The equation of state of the ionic Hubbard model on the Lieb lattice

Spin-½ electrons move on an infinite two-dimensional lattice with sites A, B and C in each cell. Each cell's bonds, with the far end's cell offset in brackets, are A–B, A–C, B–A(1,0), C–A(0,1). Coordination numbers are 4 for A, and 2 for B and C.

  H = −Σ_bonds t T_ij + Σ_sites [U d_i + ε n_i],

with T_ij = Σ_σ (c†_iσ c_jσ + h.c.), n_i = n_i↑ + n_i↓ and d_i = n_i↑ n_i↓. Here t = 1 and U = 12; ε = 2 on A; ε = −2 on B and C. Let e(n) be the ground-state energy per site at n electrons per site. What do bounds on it prove about the chemical potential, the charge gap at n = 1 and phase separation?

Bounds are rounded outwards (lower ones down, upper ones up), trial values Φ up and the exact e(2) in the safe direction. Percentages come from the printed numbers.

Lower bounds come from Anderson's argument. In a symmetry-averaged state equivalent terms have equal means, so one cell of H − μ Σ n_i has the same mean as any cluster operator h with the same total coefficient for each type of term. That mean is at least the lowest level of h over all particle numbers. The equivalent sites are B ~ C. The coefficients are optimized on the sites B01 C10 A11 B11, and then on A01 B01 A10 C10 A11 B11 C11 A12, there with T_ij and S_i·S_j allowed on further pairs (S_i the spin at i), in 20 s a point. Sites are named by position, so B10 is site B of cell (1,0). Upper bounds are from mean-field states or strips in matrix-product states of bond dimension up to 64. The gap between the two is given relative to the energy that the upper bound gains over uncorrelated sites, filled at random so as to minimize just the on-site terms.

At n = 1, with sites numbered from 1 as listed, the coefficients on four sites, at μ = 9.07, round to
  h = −4(T_13 + T_23 + T_34)/3 + 12 d_3 + 24(d_1 + d_2 + d_4)/3 − 7.07 n_3 − 22.14(n_1 + n_2 + n_4)/3.
With 0, 1, 2, … electrons the lowest levels are about 0.00, −9.54, −17.80, −24.76, −30.608, −30.607, −30.34, −28.35, −22.42. The proved minimum gives e ≥ [−30.6081 + 9.07 × 3]/3 ≥ −1.133.

The table's other lower bounds, including all those on 8 sites, come from separate certificates that are not shown. Unless stated otherwise, what follows uses the better lower bound in each row. Each certificate holds at every density, as a line of slope μ below e(n).
n | lower bound, 4 sites | lower bound, 8 sites | upper bound | uncorrelated sites | gap | the better bound's line
1/3 | −1.082 | −1.036 | −0.935 | −0.667 | 38% | −0.29 − 2.238n
2/3 | −1.747 | −1.646 | −1.607 | −1.333 | 14% | −1.578 − 0.102n
1 | −1.133 | −0.973 | −0.918 | −0.667 | 22% | −6.792 + 5.819n
4/3 | 1.933 | 2.081 | 2.229 | 2.667 | 34% | −10.815 + 9.672n
5/3 | 5.608 | 5.709 | 5.730 | 6.000 | 7.8% | −16.231 + 13.164n
Exactly, e(0) = 0 and e(2) = 32/3.

Since e is convex, its slopes on either side of n lie between those of any chords to a lower and a higher density. The best chords give:
  n = 1/3: μ ≥ (−1.036 − 0)/(1/3) ≥ −3.11 and μ ≤ (−1.607 + 1.036)/(1/3) ≤ −1.71
  n = 2/3: μ ≥ (−1.646 + 0.935)/(1/3) ≥ −2.14 and μ ≤ (−0.918 + 1.646)/(1/3) ≤ 2.19
  n = 1: μ ≥ (−0.973 + 1.607)/(1/3) ≥ 1.90 and μ ≤ (2.229 + 0.973)/(1/3) ≤ 9.61
  n = 4/3: μ ≥ (2.081 + 0.918)/(1/3) ≥ 8.99 and μ ≤ (5.730 − 2.081)/(1/3) ≤ 10.95
  n = 5/3: μ ≥ (5.709 − 2.229)/(1/3) ≥ 10.44 and μ ≤ (10.667 − 5.709)/(1/3) ≤ 14.88
The charge gap at n = 1, the jump of the slope, is at most 9.61 − 1.90 = 7.71. Chords cannot show that it is positive.

If two densities coexist, e is linear between them. That rules out these pairs, and any that enclose them:
  0 and 2/3: mixed with weights 1/2 and 1/2, they have energy at least −0.823, but e(1/3) ≤ −0.935;
  1/3 and 1: mixed with weights 1/2 and 1/2, they have energy at least −1.005, but e(2/3) ≤ −1.607;
  2/3 and 4/3: mixed with weights 1/2 and 1/2, they have energy at least 0.217, but e(1) ≤ −0.918;
  1 and 5/3: mixed with weights 1/2 and 1/2, they have energy at least 2.368, but e(4/3) ≤ 2.229;
  4/3 and 2: mixed with weights 1/2 and 1/2, they have energy at least 6.373, but e(5/3) ≤ 5.730.

At a given μ the density minimizes e − μn. A line a + sn and a trial value Φ of e − μn then require a + (s − μ)n ≤ Φ.
  At μ = 1 the state with n = 2/3 reaches −2.273, so n ≥ (−2.273 + 1.578)/(−0.102 − 1) ≥ 0.63 and n ≤ (−2.273 + 6.792)/(5.819 − 1) ≤ 0.94.
  At μ = 4 the state with n = 1 reaches −4.918, so n ≥ (−4.918 + 1.578)/(−0.102 − 4) ≥ 0.81 and n ≤ (−4.918 + 6.792)/(5.819 − 4) ≤ 1.04.
  At μ = 7 the state with n = 1 reaches −7.918, so n ≥ (−7.918 + 6.792)/(5.819 − 7) ≥ 0.95 and n ≤ (−7.918 + 10.815)/(9.672 − 7) ≤ 1.09.
  At μ = 10 the state with n = 4/3 reaches −11.104, so n ≥ (−11.104 + 6.792)/(5.819 − 10) ≥ 1.03 and n ≤ (−11.104 + 16.231)/(13.164 − 10) ≤ 1.63.